Bounding an observable with 2-RDM conditions: the valence electrons of arsine with its As–H4 bond stretched to 2.75 Å

Arsine (AsH₃, SMILES [AsH3]), with its As–H4 bond stretched from 1.50 to 2.75 Å. Bond lengths in Å: As–H2, As–H3 1.50. We keep 8 electrons in 7 atom-centred combinations of RHF/def2-SVP orbitals, and freeze the other 28. They are 1 = sp(As→H2), 2 = s(H2), 3 = sp(As→H3), 4 = s(H3), 5 = sp(As), 6 = p(As→H4), 7 = s(H4).

H = Σ h_pq E_pq + ½ Σ (pq|rs)(E_pq E_rs − δ_qr E_ps), where E_pq = a_p†a_q + b_p†b_q, and a and b annihilate up and down electrons. Our bounds are for this finite model, defined by these rounded integrals, with h_pq = h_qp, (pq|rs) = (qp|rs) = (rs|pq) and all others zero. Repulsion integrals under 5 were replaced by their mean field. All energies are in millihartree.
h11 = −2665, h22 = −2436, h33 = −2665, h44 = −2436, h55 = −2762, h66 = −2503, h77 = −1794, h12 = −313, h13 = −135, h14 = −54, h15 = −193, h16 = −36, h17 = −7, h23 = −54, h24 = 3, h25 = −50, h26 = −6, h27 = 4, h34 = −313, h35 = −193, h36 = −36, h37 = −7, h45 = −50, h46 = −6, h47 = 4, h56 = −87, h57 = −8, h67 = −25
(11|11) = 470, (11|22) = 386, (11|33) = 400, (11|44) = 294, (11|55) = 387, (11|66) = 369, (11|77) = 188, (22|22) = 787, (22|33) = 294, (22|44) = 238, (22|55) = 261, (22|66) = 280, (22|77) = 169, (33|33) = 470, (33|44) = 386, (33|55) = 387, (33|66) = 369, (33|77) = 188, (44|44) = 787, (44|55) = 261, (44|66) = 280, (44|77) = 169, (55|55) = 491, (55|66) = 373, (55|77) = 180, (66|66) = 390, (66|77) = 228, (77|77) = 622
(12|12) = 15, (13|13) = 43, (15|15) = 52, (16|16) = 35, (25|25) = 6, (34|34) = 15, (35|35) = 52, (36|36) = 35, (45|45) = 6, (56|56) = 62, (67|67) = 6
(11|12) = 23, (11|13) = 25, (11|15) = 48, (11|16) = 6, (11|35) = 8, (11|67) = −10, (22|12) = 27, (22|13) = 32, (22|15) = 51, (22|16) = 6, (22|25) = −35, (22|26) = −6, (22|27) = −6, (22|35) = −5, (33|13) = 25, (33|15) = 8, (33|34) = 23, (33|35) = 48, (33|36) = 6, (33|67) = −10, (44|13) = 32, (44|15) = −5, (44|34) = 27, (44|35) = 51, (44|36) = 6, (44|45) = −35, (44|46) = −6, (44|47) = −6, (55|12) = −10, (55|13) = −18, (55|15) = −5, (55|16) = −7, (55|25) = 13, (55|34) = −10, (55|35) = −5, (55|36) = −7, (55|45) = 13, (55|67) = −13, (66|13) = 11, (66|15) = 18, (66|16) = 11, (66|35) = 18, (66|36) = 11, (66|56) = 22, (77|16) = 15, (77|36) = 15, (77|56) = 32, (77|57) = −8, (77|67) = −8
(12|13) = 8, (12|15) = 14, (13|15) = 8, (13|25) = −6, (13|34) = 8, (13|35) = 8, (13|45) = −6, (15|25) = −11, (15|35) = −22, (15|56) = −6, (16|36) = 9, (16|56) = 19, (34|35) = 14, (35|45) = −11, (35|56) = −6, (36|56) = 19, (56|57) = −6, (56|67) = 6

We want two-sided bounds on A = d4, the probability that s(H3) is doubly occupied, in the lowest singlet. Which conditions matter for it? The variational 2-RDM (two-electron reduced density matrix) lower bound, or bootstrap, is a semidefinite program. Its unknowns are the one- and two-body moments (expectation values), and it minimizes ⟨H⟩ under conditions that the true state meets. The moments that it finds, the minimizer, need not be those of any state. They can be taken real, and averaged over spin rotations. We start with the sum rules ⟨N⟩ = 8, ⟨E_pq N⟩ = 8⟨E_pq⟩ and ⟨S²⟩ = 0, and with ⟨O†O⟩ ≥ 0 for every O that removes two electrons (the P condition), adds two (Q) or moves one (G). To bound A, we minimize ⟨A⟩ or ⟨−A⟩ instead, with the ceiling ⟨H⟩ ≤ −12838.75, which is just above the energy of the trial state. At each step we try further conditions, going on to larger ones, up to a limit, if none gains much. We shortlist them by their results, and from that list keep the cheapest that narrows the range at least two thirds as much as the best. Tables also give the gain in the energy bound.

For orbital 1, say, α1 = a1†a1, β1 = b1†b1, α1′ = 1 − α1, n1 = E11, m1 = 2 − n1, q1 = n1 − 1, S1 is its spin, and z1, s1 and d1 project on zero, single and double occupation. A configuration lists the number of electrons in each orbital. We compare with a trial state, here the lowest singlet eigenvector, at −12838.754. Its main configurations, with their weights rounded down, are 1111211 30.5%, 0211211 11.1%, 1102211 11.1%, 1120211 8.8%, 2011211 8.8%, 0202211 3.8%. Numbers are computed in floating point unless they are called proved. Proved bounds are rounded outwards. Unproved energies and gains can be off by 1 in their last digit, as we round them so that they add up. Working uses the printed numbers, an expectation value given without working uses the unrounded moments, and a 0 may be a small number rounded.

The trial state has ⟨A⟩ = 0.2170. Adding λA to H, made Hermitian, would change its energy by λ⟨A⟩ − ½χλ² to second order, with χ = 0.431 per hartree. So actual states with a small extra energy g can shift ⟨A⟩ by about √(2χg). P, Q and G bound the energy by −12844.969, which is g = 6.219 below the ceiling, and that suggests a range of ±0.0732. Diagonalizing H + λA for all λ shows that actual singlet states within that g shift it by −0.0684 and +0.0774 at most.

Step 1. The range is 0.1467 to 0.2912, a width of 0.1445. We always look at the end that is further from the trial state's value. Here that is the upper end, the minimizer of ⟨−A⟩. We show a few of the moments, rounded, in units of 10⁻⁴. We mostly pick ones that differ a lot from the trial state's, or that A or a test below depends on.
moment | meaning | trial state | minimizer
d4 | s(H3) doubly occupied | 2170 | 2912
q3 | excess electrons in sp(As→H3) | −345 | −1432
q4 | excess electrons in s(H3) | 385 | 1487
s7 | s(H4) singly occupied | 8483 | 8541
E35 | an electron from sp(As) to sp(As→H3) | 131 | 170
E35² | a pair from sp(As) to sp(As→H3) | −285 | −554
E65E75 | electrons from sp(As) to p(As→H4) and from sp(As) to s(H4) | 397 | 657
Against the trial state, the minimizer changes the terms of H that move no electrons by +0.95. Among the others, it saves most on moving an electron from sp(As) to sp(As→H3) (−1.60), then a pair from sp(As) to sp(As→H3) (−1.40), then an electron from sp(As→H2) to sp(As→H3) (−0.92).

In the first two steps we search separately for broken equations ⟨[H, E_pq]⟩ = 0, and may reserve a numbered test for one of them, even if other kinds of test promise more. To find the other numbered tests, we scan thousands of simple inequalities at the minimizer, and pick a few that it breaks, favouring short ones with a large estimated gain.

(1) An eigenstate's energy doesn't change to first order when s(H3) is rotated into sp(As→H3), so ⟨[H, E34]⟩ = 0. We write out the commutator's largest terms, with the moments as plain numbers, and add the others last.
⟨[H, E34]⟩ = ⟨301 E43 − 371 E43n4 − 297 q4 + 297 q3 − 54 E43m3 + 43 E13E41 + 35 E63E46 + …⟩ = 301(0.9678) − 371(0.5688) − 297(0.1487) + 297(−0.1432) − 54(0.5695) + 43(−0.4697) + 35(−0.4718) + (−13.98) ≈ −87.85, which is impossible.

Erdahl's T1 condition is ⟨O†O + OO†⟩ ≥ 0 for any sum O of products of three annihilators. The three-body terms cancel.
(2) This tests the amplitude for moving two electrons from sp(As) to p(As→H4) and s(H4) with the T1 operators u = a6a7b7, v = a5b5a7 and w = a5b5a6, writing (u,v) for ⟨u†v + vu†⟩.
(u,u) = ⟨α6α7β7 + α6′α7′β7′⟩ = ⟨½ − ½ s7 + ½ q6q7⟩ = 5000 − ½(8541) + ½(−1438) = 10.5
(v,v) = ⟨α5β5α7 + α5′β5′α7′⟩ = ⟨½ − ½ m5 + ½ q7 + z5 − ½ m5q7⟩ = 5000 − ½(231) + ½(599) + 82 − ½(39) = 5246.5
(w,w) = ⟨α5β5α6 + α5′β5′α6′⟩ = ⟨½ − ½ m5 + ½ q6 + z5 − ½ m5q6⟩ = 5000 − ½(231) + ½(−456) + 82 − ½(172) = 4652.5
(u,v) = ⟨−a6†b7†b5a5⟩ = ⟨−½ E65E75⟩ = −½(657) = −328.5
(u,w) = ⟨a7†b7†b5a5⟩ = ⟨½ E75²⟩ = ½(−200) = −100
(v,w) = ⟨a7†a6 − a7†a6α5′ − a7†a6β5′⟩ = ⟨½ E76 − ½ E76m5⟩ = ½(6790) − ½(−5) = 3397.5
For O = 20u + 2v − w, (O,O) = 400(10.5) + 4(5246.5) + 4652.5 + 80(−328.5) − 40(−100) − 4(3397.5) = −6031.5, which is impossible. The trial state gives 4252.

T2 is like T1, but for products of a creator followed by two annihilators. T2′ extends T2 by letting each of its two squares add its own single annihilators, on any of the same orbitals, to O. Braces limit O to some orbitals. Three sets in braces give the orbitals for each of O's three factors. Doublet or quartet limits O to that spin. We can ask that a few orbitals have a positive reduced density matrix, with only the electron numbers and spins that the other orbitals can complete. Its higher moments are new unknowns, shared with any other condition on those orbitals. The Brillouin conditions are ⟨[H, E_pq]⟩ = 0, which holds in any eigenstate.
A condition's cost is its number of Lagrange multipliers: one for an equation or inequality, and r(r + 1)/2 for each spin block with r rows, which makes 3724 for P, Q and G.
To search for good orbitals for a type of condition, we estimate the gains of many choices for the end that we look at, solve with up to three of the most promising, and list the best for that end. Other candidates may just take the orbitals of a numbered test. In all we solve with 11 conditions, and list 7.
condition | cost | energy gain | least ⟨A⟩ | greatest ⟨A⟩ | width
(1) alone | 1 | 0.000 | 0.1764 | 0.2534 | 0.0770
(2) alone | 1 | 0.083 | 0.1471 | 0.2906 | 0.1435
Brillouin conditions | 21 | 0.000 | 0.1799 | 0.2504 | 0.0705
T2′ on {1,2} | 81 | 0.000 | 0.1467 | 0.2912 | 0.1445
T1 on {1,2,4,5} | 220 | 0.532 | 0.1494 | 0.2879 | 0.1385
quartet T2 on {1,2,4,7}†{1,6,7}{2,6,7} | 300 | 0.330 | 0.1486 | 0.2895 | 0.1409
density matrices of {1,2,5}, {1,2,6} and {3,4,5} | 315 | 1.029 | 0.1525 | 0.2853 | 0.1328
The Brillouin conditions close 0% of the energy gap, but 51% of the range. We keep (1) alone.

Step 2. We look at the lower end, the minimizer of ⟨A⟩.
moment | meaning | trial state | minimizer
d4 | s(H3) doubly occupied | 2170 | 1764
S3·S4 | spin correlation of sp(As→H3) and s(H3) | −4489 | −5011
S3·S6 | spin correlation of sp(As→H3) and p(As→H4) | 222 | 503
S3·S7 | spin correlation of sp(As→H3) and s(H4) | −240 | −528
E45 | an electron from sp(As) to s(H3) | −59 | 45

(3) This tests the amplitude for moving two electrons from s(H3) and p(As→H4) to sp(As→H3) and s(H4) with the T2 operators u = E47a7, v = E36a7 and w = E37a7.
(u,u) = ⟨½ − ½ s7 − ½ q4q7⟩ = 842
(v,v) = ⟨½ − ½ q3q6 − ½ q3q7 + ½ q6q7 − 2 S3·S6⟩ = 3205
(w,w) = ⟨½ − ½ s7 − ½ q3q7⟩ = 742
(u,v) = ⟨½ E74E36⟩ = −1678
(u,w) = ⟨−½ E43q7⟩ = −384
(v,w) = ⟨½ E76n7 + ½ E36E73⟩ = 384
For O = 4u + 2v + w, (O,O) = 16(842) + 4(3205) + 742 + 16(−1678) + 8(−384) + 4(384) = −1350, which is impossible. The trial state gives 1225.

(4) This tests the amplitude for moving two electrons from s(H3) and p(As→H4) to sp(As→H3) and s(H4) with the T2 operators u = b3†a3a4, v = b6†a3a7 and w = b6†a4a6.
(u,u) = ⟨α3β3′α4 + α3′β3α4′⟩ = ⟨½ s3 + ⅔ S3·S4⟩ = 20
(v,v) = ⟨α3β6′α7 + α3′β6α7′⟩ = ⟨¼ − ¼ q3q6 + ¼ q3q7 − ¼ q6q7 + ⅓ S3·S6 + ⅓ S3·S7 + ⅓ S6·S7⟩ = 875
(w,w) = ⟨α4α6β6′ + α4′α6′β6⟩ = ⟨½ s6 + ⅔ S4·S6⟩ = 3794
(u,v) = ⟨−a7†b3†b6a4⟩ = ⟨−⅙ E34E76 − ⅓ E74E36⟩ = −90
(u,w) = ⟨a3†b6†b3a6⟩ = ⟨−⅔ S3·S6⟩ = −335
(v,w) = ⟨a3†a7†a6a4⟩ = ⟨⅙ E34E76 − ⅙ E74E36⟩ = 1768
For O = 9u − 5v + 3w, (O,O) = 81(20) + 25(875) + 9(3794) − 90(−90) + 54(−335) − 30(1768) = −5389, which is impossible. The trial state gives 3859.

We solve with 28 conditions, and list 10. From a long list like this one we also drop some at random, but never the best of all for that end.
condition | cost | energy gain | least ⟨A⟩ | greatest ⟨A⟩ | width
(3) alone | 1 | 0.001 | 0.1766 | 0.2534 | 0.0768
(4) with any coefficients | 6 | 0.118 | 0.1775 | 0.2534 | 0.0759
Brillouin conditions | 21 | 0.000 | 0.1799 | 0.2504 | 0.0705
T2 on {3,6}†{3,6}{4,7} | 172 | 0.186 | 0.1777 | 0.2534 | 0.0757
T1 on {2,3,4,5} | 220 | 0.532 | 0.1787 | 0.2529 | 0.0742
T2′ on {3,4}†{3,7}{4,6,7} | 520 | 0.179 | 0.1778 | 0.2534 | 0.0756
T1 on {3,5,7}{4,5,7}{4,5,6,7} | 551 | 0.837 | 0.1799 | 0.2522 | 0.0723
T2′ on {3,4,5} | 606 | 0.357 | 0.1776 | 0.2529 | 0.0753
T1 on {1,2,3,4,5} | 875 | 1.649 | 0.1830 | 0.2495 | 0.0665
T1 on {3,4}{3,5,6,7}{1,4,5,6,7} | 1264 | 1.226 | 0.1815 | 0.2512 | 0.0697
The Brillouin conditions close 0% of the energy gap, and 8% of the range. We keep T1 on {1,2,3,4,5}.

Step 3. We look at the lower end, the minimizer of ⟨A⟩.
moment | meaning | trial state | minimizer
d4 | s(H3) doubly occupied | 2170 | 1830
S3·S6 | spin correlation of sp(As→H3) and p(As→H4) | 222 | 450
S3·S7 | spin correlation of sp(As→H3) and s(H4) | −240 | −471
E45 | an electron from sp(As) to s(H3) | −59 | 34
E74E36 | electrons from s(H3) to s(H4) and from p(As→H4) to sp(As→H3) | −3293 | −3411

(5) This tests the amplitude for moving two electrons from s(H3) and p(As→H4) to sp(As→H3) and s(H4) with the T2 operators u = E47a7, v = E36a7 and w = E36a6.
(u,u) = ⟨½ − ½ s7 − ½ q4q7⟩ = 835
(v,v) = ⟨½ − ½ q3q6 − ½ q3q7 + ½ q6q7 − 2 S3·S6⟩ = 3333
(w,w) = ⟨½ − ½ s6 − ½ q3q6⟩ = 904
(u,v) = ⟨½ E74E36⟩ = −1705
(u,w) = 0
(v,w) = ⟨−½ E76m6 − ½ E76q3 − ½ E36E73⟩ = −364
For O = 4u + 2v + w, (O,O) = 16(835) + 4(3333) + 904 + 16(−1705) + 8(0) + 4(−364) = −1140, which is impossible. The trial state gives 944.

We solve with 26 conditions, and list 10.
condition | cost | energy gain | least ⟨A⟩ | greatest ⟨A⟩ | width
(5) with any coefficients | 6 | 0.017 | 0.1832 | 0.2495 | 0.0663
Brillouin conditions | 21 | 0.109 | 0.1869 | 0.2467 | 0.0598
T2 on {3,4}†{6,7}{6,7} | 39 | 0.039 | 0.1835 | 0.2495 | 0.0660
T1 on {3,6}{3,7}{3,4,5,7} | 238 | 0.201 | 0.1844 | 0.2494 | 0.0650
T1 on {3,4,5,6,7} | 875 | 0.572 | 0.1858 | 0.2481 | 0.0623
T2 on {2,3,4,7}†{3,4,7}{4,6,7} | 1896 | 0.331 | 0.1847 | 0.2490 | 0.0643
T1 on {2,3,4,5,6,7} | 2695 | 1.090 | 0.1874 | 0.2458 | 0.0584
T2 on {1,2,3,4,6,7}†{3,4,7}{4,6,7} | 4236 | 0.567 | 0.1858 | 0.2483 | 0.0625
all of T1 | 6958 | 2.528 | 0.1943 | 0.2389 | 0.0446
T2 on {2,3,4,5,6,7}†{5,6,7}{2,3,4,7} | 11802 | 1.296 | 0.1885 | 0.2447 | 0.0562
We keep all of T1.

Step 4. We look at the lower end, the minimizer of ⟨A⟩.
moment | meaning | trial state | minimizer
d4 | s(H3) doubly occupied | 2170 | 1943
s4 | s(H3) singly occupied | 6046 | 6450
S3·S4 | spin correlation of sp(As→H3) and s(H3) | −4489 | −4784
E45 | an electron from sp(As) to s(H3) | −59 | 7
E76 | an electron from p(As→H4) to s(H4) | 6917 | 6956

A triangle inequality says that the probabilities of an occupation pattern on three spin orbitals and of its opposite have a nonnegative sum.
We solve with 17 conditions, and list 10.
condition | cost | energy gain | least ⟨A⟩ | greatest ⟨A⟩ | width
Brillouin conditions | 21 | 0.000 | 0.1965 | 0.2374 | 0.0409
all triangle inequalities | 728 | 0.000 | 0.1943 | 0.2389 | 0.0446
density matrix of {1,2,3,5} | 902 | 0.151 | 0.1953 | 0.2382 | 0.0429
T2 on {1,2,4,5}†{3,4}{2,4,5} | 1200 | 0.005 | 0.1944 | 0.2388 | 0.0444
density matrices of {1,2,3,5} and {1,5,6,7} | 1804 | 0.248 | 0.1959 | 0.2377 | 0.0418
T1 on {1,2,3,4,5,6} | 2695 | 0.000 | 0.1943 | 0.2389 | 0.0446
quartet T2 on {1,2,3,4,6}†{1,3,4,6,7}{2,3,4,6,7} | 2850 | 0.196 | 0.1954 | 0.2378 | 0.0424
quartet T2 on {1,2,3,4,5,6}†{1,2,3,4,7}{2,3,4,5,6,7} | 7260 | 0.604 | 0.1980 | 0.2354 | 0.0374
T2′ on {1,2,3,4,5}†{1,3,4}{1,2,3,4,5} | 7705 | 0.157 | 0.1951 | 0.2379 | 0.0428
T2 on {1,2,3,4,5}†{1,2,3,4,5,6}{1,2,3,4,5,6} | 19140 | 0.345 | 0.1962 | 0.2369 | 0.0407
We keep quartet T2 on {1,2,3,4,5,6}†{1,2,3,4,7}{2,3,4,5,6,7}.

Step 5. We look at the lower end, the minimizer of ⟨A⟩.
moment | meaning | trial state | minimizer
d4 | s(H3) doubly occupied | 2170 | 1980
s4 | s(H3) singly occupied | 6046 | 6385
S3·S4 | spin correlation of sp(As→H3) and s(H3) | −4489 | −4732
E45 | an electron from sp(As) to s(H3) | −59 | −4
E76 | an electron from p(As→H4) to s(H4) | 6917 | 6943

We solve with 15 conditions, and list 10.
condition | cost | energy gain | least ⟨A⟩ | greatest ⟨A⟩ | width
Brillouin conditions | 21 | 0.000 | 0.1998 | 0.2341 | 0.0343
density matrix of {1,2,5} | 105 | 0.001 | 0.1980 | 0.2354 | 0.0374
all triangle inequalities | 728 | 0.000 | 0.1980 | 0.2354 | 0.0374
density matrix of {1,2,6,7} | 902 | 0.029 | 0.1982 | 0.2353 | 0.0371
density matrices of {1,2,6,7} and {3,4,6,7} | 1804 | 0.042 | 0.1983 | 0.2352 | 0.0369
T2 on {1,2,5,6,7}†{6,7}{1,5,7} | 1865 | 0.001 | 0.1980 | 0.2354 | 0.0374
T1 on {1,2,3,4,5,6} | 2695 | 0.000 | 0.1980 | 0.2354 | 0.0374
T2 on {1,2,5,6,7}†{2,5,6,7}{2,5,6,7} | 3705 | 0.004 | 0.1980 | 0.2354 | 0.0374
T2′ on {3,5,6}†{1,3,4,7}{1,2,4,5,6} | 8829 | 0.175 | 0.1991 | 0.2342 | 0.0351
quartet T2 | 10878 | 0.118 | 0.1988 | 0.2347 | 0.0359
We keep the Brillouin conditions.

In one more step we solve with 7 conditions, but the one that we would keep narrows the range by only 5%. We stop without it.

For comparison, we add whole conditions to P, Q and G in place of ours.
condition | cost | energy gap | width | width with the Brillouin conditions too
all of T1 | 6958 | 2.038 | 0.0836 | 0.0409
all of T2′ | 74781 | 0.064 | 0.0153 | 0.0074

For the conditions that we kept, the Lagrange multipliers write A and −A as constants plus terms with nonnegative expectation values (sum-of-squares certificates, too long to print). Rounding them and the trial state, checking in exact arithmetic and rounding the result outwards proves 0.1998 ≤ ⟨A⟩ ≤ 0.2341.